Bazley's matrices for the lowest ³Dᵒ state of Si¹²⁺

In the continuum, with a fixed nucleus, in units of 1/14 bohr and 196 hartree,
H = p₁²/2 + p₂²/2 − 1/r₁ − 1/r₂ + 1/(14r₁₂).
Bound E, the bottom of the spectrum with L = 2, S = 1 and odd parity.

Final and intermediate bounds are rounded outwards (lower ones down, upper ones up), with their coefficients rounded in the safe direction. Gaps come from the printed bounds.

1. No repulsion. The lowest ³Dᵒ levels Eₖ are −13/72 (2p3d), −5/32 (2p4d), −29/200 (2p5d) and −5/36 (2p6d), with the continuum at −1/8, so E ≥ −0.180556. The radial functions, before normalizing, are
2p: r·e^(−r/2); 3d: r²e^(−r/3); 4d: (12r² − r³)e^(−r/4); 5d: (525r² − 70r³ + 2r⁴)e^(−r/5).

2. The matrix B of r₁₂. With x < y the two radii, r₁₂'s Legendre series contains (x²/(3y) + y)P₀, (x³/(5y²) − x)P₁, (x⁴/(7y³) − x²/(3y))P₂ and (x⁵/(9y⁴) − x³/(5y²))P₃. Call their direct and exchange radial integrals Dₖ and Xₖ. For example, the 2p cloud, spherically averaged, lies at a mean distance r + 10/r − (10/r + 5 + r + r²/12)e^(−r) from a point at radius r.
B₁₁ = D₀ − D₂/5 + X₁/5 − 3X₃/35 ≈ 11.3125, with D₀ ≈ 11.58873, D₂ ≈ −0.71748, X₁ ≈ −2.16873, X₃ ≈ −0.16324
B₁₂ = D₀ − D₂/5 + X₁/5 − 3X₃/35 ≈ −3.29079, with D₀ ≈ −3.12470, D₂ ≈ −0.07934, X₁ ≈ −0.94152, X₃ ≈ −0.07400
B₂₂ = D₀ − D₂/5 + X₁/5 − 3X₃/35 ≈ 21.6277, with D₀ ≈ 21.61417, D₂ ≈ −0.47598, X₁ ≈ −0.42444, X₃ ≈ −0.03788
B₁₃ = D₀ − D₂/5 + X₁/5 − 3X₃/35 ≈ −1.28573, with D₀ ≈ −1.18139, D₂ ≈ −0.03099, X₁ ≈ −0.57189, X₃ ≈ −0.04479
B₂₃ = D₀ − D₂/5 + X₁/5 − 3X₃/35 ≈ −6.02443, with D₀ ≈ −5.993095, D₂ ≈ −0.094660, X₁ ≈ −0.261633, X₃ ≈ −0.024075
B₃₃ = D₀ − D₂/5 + X₁/5 − 3X₃/35 ≈ 34.9285, with D₀ ≈ 34.89419, D₂ ≈ −0.32729, X₁ ≈ −0.16224, X₃ ≈ −0.01560

3. Projecting the repulsion. On any span of these states, 1/(14r₁₂) ≥ B⁻¹/14 by Cauchy–Schwarz, while states outside it keep at least the next bare level. With 2p3d alone, B₁₁ ≤ 11.313 gives E ≥ min(−13/72 + 1/(14·11.313), −5/32) ≥ −0.174242.
For more states, let M = 14B + diag(1/(Eₖ − e)). By Sylvester's law of inertia, the projected operator has as many levels below e as there are Eₖ < e, less the number of M's negative pivots. Each M below comes from the rounded B, and its pivots have the same signs with the exact B.
With 2p4d added, at e = −0.173997, above one bare level, M ≈ [5.9024, −46.07106; −46.07106, 359.1354] has pivots 5.90, −0.47. So E ≥ −0.173997.
With 2p5d added, at e = −0.173926, above one bare level, M ≈ [7.5353, −46.07106, −18.00022; −46.07106, 359.3617, −84.34202; −18.00022, −84.34202, 523.5700] has pivots 7.54, 77.7, −5.90. So E ≥ −0.173926.
Likewise, at e = −0.152575, above two bare levels, M ≈ [122.6359, −46.07106, −18.00022; −46.07106, 30.6790, −84.34202; −18.00022, −84.34202, 621.0122] has pivots 123, 13.4, −2.36, so the second ³Dᵒ level is at least −0.152575.

4. A trial state. Couple the orbitals r·e^(−8r) (p) and r²e^(−5r) (d), which have ⟨p²⟩ = 64 and 25, and ⟨1/r⟩ = 4 and 5/3.
The first has the potential 1/r − (1/r + 12 + 64r + 512r²/3)e^(−16r), which over the second's radial density (125000r⁶/9)e^(−10r) gives F⁰ ≈ 5/3 − 0.005395 − 0.014941 − 0.021453 − 0.017603 ≈ 1.607275. Slater's other integrals are F² ≈ 0.526778, G¹ ≈ 0.502812 and G³ ≈ 0.293307, and 1/r₁₂ gives F⁰ − F²/5 + G¹/5 − 3G³/35 ≈ 1.57734.
Multiplying the exponents by t gives ⟨H⟩ ≤ 44.5t² − 5.553999t, whose minimum at t ≈ 0.06240 proves E ≤ −0.173297.

Result: −0.173926 ≤ E ≤ −0.173297. Relative to the trial energy's rise above step 1, 0.007259, the gaps are 13.0% (one state), 9.6% (two states) and 8.7% (three states). Removing the outer particle within this sector takes between 9.46 and 9.59 hartrees.

Second case. Bazley's matrices for the lowest ³Dᵒ state of Ar¹⁶⁺. With a fixed nucleus, in units of 1/18 bohr and 324 hartree,
H = p₁²/2 + p₂²/2 − 1/r₁ − 1/r₂ + 1/(18r₁₂).

1. No repulsion. As in the last case.

2. The matrix B of r₁₂. As in the last case.

3. Projecting the repulsion. On any span of these states, 1/(18r₁₂) ≥ B⁻¹/18 by Cauchy–Schwarz, while states outside it keep at least the next bare level. With 2p3d alone, B₁₁ ≤ 11.313 gives E ≥ min(−13/72 + 1/(18·11.313), −5/32) ≥ −0.175645.
For more states, let M = 18B + diag(1/(Eₖ − e)).
With 2p4d added, at e = −0.175446, above one bare level, M ≈ [7.9133, −59.23422; −59.23422, 441.3928] has pivots 7.91, −2.00. So E ≥ −0.175446.
With 2p5d added, at e = −0.175387, above one bare level, M ≈ [10.1473, −59.23422, −23.14314; −59.23422, 441.5534, −108.43974; −23.14314, −108.43974, 661.6218] has pivots 10.1, 95.8, −10.4. So E ≥ −0.175387.
Likewise, at e = −0.153394, above two bare levels, M ≈ [166.8083, −59.23422, −23.14314; −59.23422, 39.1585, −108.43974; −23.14314, −108.43974, 747.8457] has pivots 167, 18.1, −6.24, so the second ³Dᵒ level is at least −0.153394.

4. A trial state. Couple the orbitals r·e^(−8r) (p) and r²e^(−5r) (d), which have ⟨p²⟩ = 64 and 25, and ⟨1/r⟩ = 4 and 5/3.
The first has the potential 1/r − (1/r + 12 + 64r + 512r²/3)e^(−16r), which over the second's radial density (125000r⁶/9)e^(−10r) gives F⁰ ≈ 5/3 − 0.005395 − 0.014941 − 0.021453 − 0.017603 ≈ 1.607275. Slater's other integrals are F² ≈ 0.526778, G¹ ≈ 0.502812 and G³ ≈ 0.293307, and 1/r₁₂ gives F⁰ − F²/5 + G¹/5 − 3G³/35 ≈ 1.57734.
Multiplying the exponents by t gives ⟨H⟩ ≤ 44.5t² − 5.579036t, whose minimum at t ≈ 0.06269 proves E ≤ −0.174863.

Result: −0.175387 ≤ E ≤ −0.174863. Relative to the trial energy's rise above step 1, 0.005693, the gaps are 13.7% (one state), 10.2% (two states) and 9.2% (three states). Removing the outer particle within this sector takes between 16.15 and 16.33 hartrees.

Third case. Bazley's matrices for the lowest ³Dᵒ state of Fe²⁴⁺. With a fixed nucleus, in units of 1/26 bohr and 676 hartree,
H = p₁²/2 + p₂²/2 − 1/r₁ − 1/r₂ + 1/(26r₁₂).

1. No repulsion. As in the last case.

2. The matrix B of r₁₂. As in the last case.

3. Projecting the repulsion. On any span of these states, 1/(26r₁₂) ≥ B⁻¹/26 by Cauchy–Schwarz, while states outside it keep at least the next bare level. With 2p3d alone, B₁₁ ≤ 11.313 gives E ≥ min(−13/72 + 1/(26·11.313), −5/32) ≥ −0.177156.
For more states, let M = 26B + diag(1/(Eₖ − e)).
With 2p4d added, at e = −0.177012, above one bare level, M ≈ [11.9226, −85.56054; −85.56054, 610.4851] has pivots 11.9, −3.53. So E ≥ −0.177012.
With 2p5d added, at e = −0.176969, above one bare level, M ≈ [15.3060, −85.56054, −33.42898; −85.56054, 610.5851, −156.63518; −33.42898, −156.63518, 939.4213] has pivots 15.3, 132, −25.4. So E ≥ −0.176969.
Likewise, at e = −0.154274, above two bare levels, M ≈ [256.0755, −85.56054, −33.42898; −85.56054, 56.2473, −156.63518; −33.42898, −156.63518, 1015.9693] has pivots 256, 27.7, −6.43, so the second ³Dᵒ level is at least −0.154274.

4. A trial state. Couple the orbitals r·e^(−3r) (p) and r²e^(−2r) (d), which have ⟨p²⟩ = 9 and 4, and ⟨1/r⟩ = 3/2 and 2/3.
The first has the potential 1/r − (1/r + 9/2 + 9r + 9r²)e^(−6r), which over the second's radial density (1024r⁶/45)e^(−4r) gives F⁰ ≈ 2/3 − 0.0027307 − 0.0073728 − 0.0103219 − 0.0082575 ≈ 0.637984. Slater's other integrals are F² = 0.22275072, G¹ ≈ 0.224227 and G³ ≈ 0.130799, and 1/r₁₂ gives F⁰ − F²/5 + G¹/5 − 3G³/35 ≈ 0.627068.
Multiplying the exponents by t gives ⟨H⟩ ≤ 6.5t² − 2.142548t, whose minimum at t ≈ 0.1648 proves E ≤ −0.176558.

Result: −0.176969 ≤ E ≤ −0.176558. Relative to the trial energy's rise above step 1, 0.003998, the gaps are 15.0% (one state), 11.4% (two states) and 10.3% (three states). Removing the outer particle within this sector takes between 34.85 and 35.14 hartrees.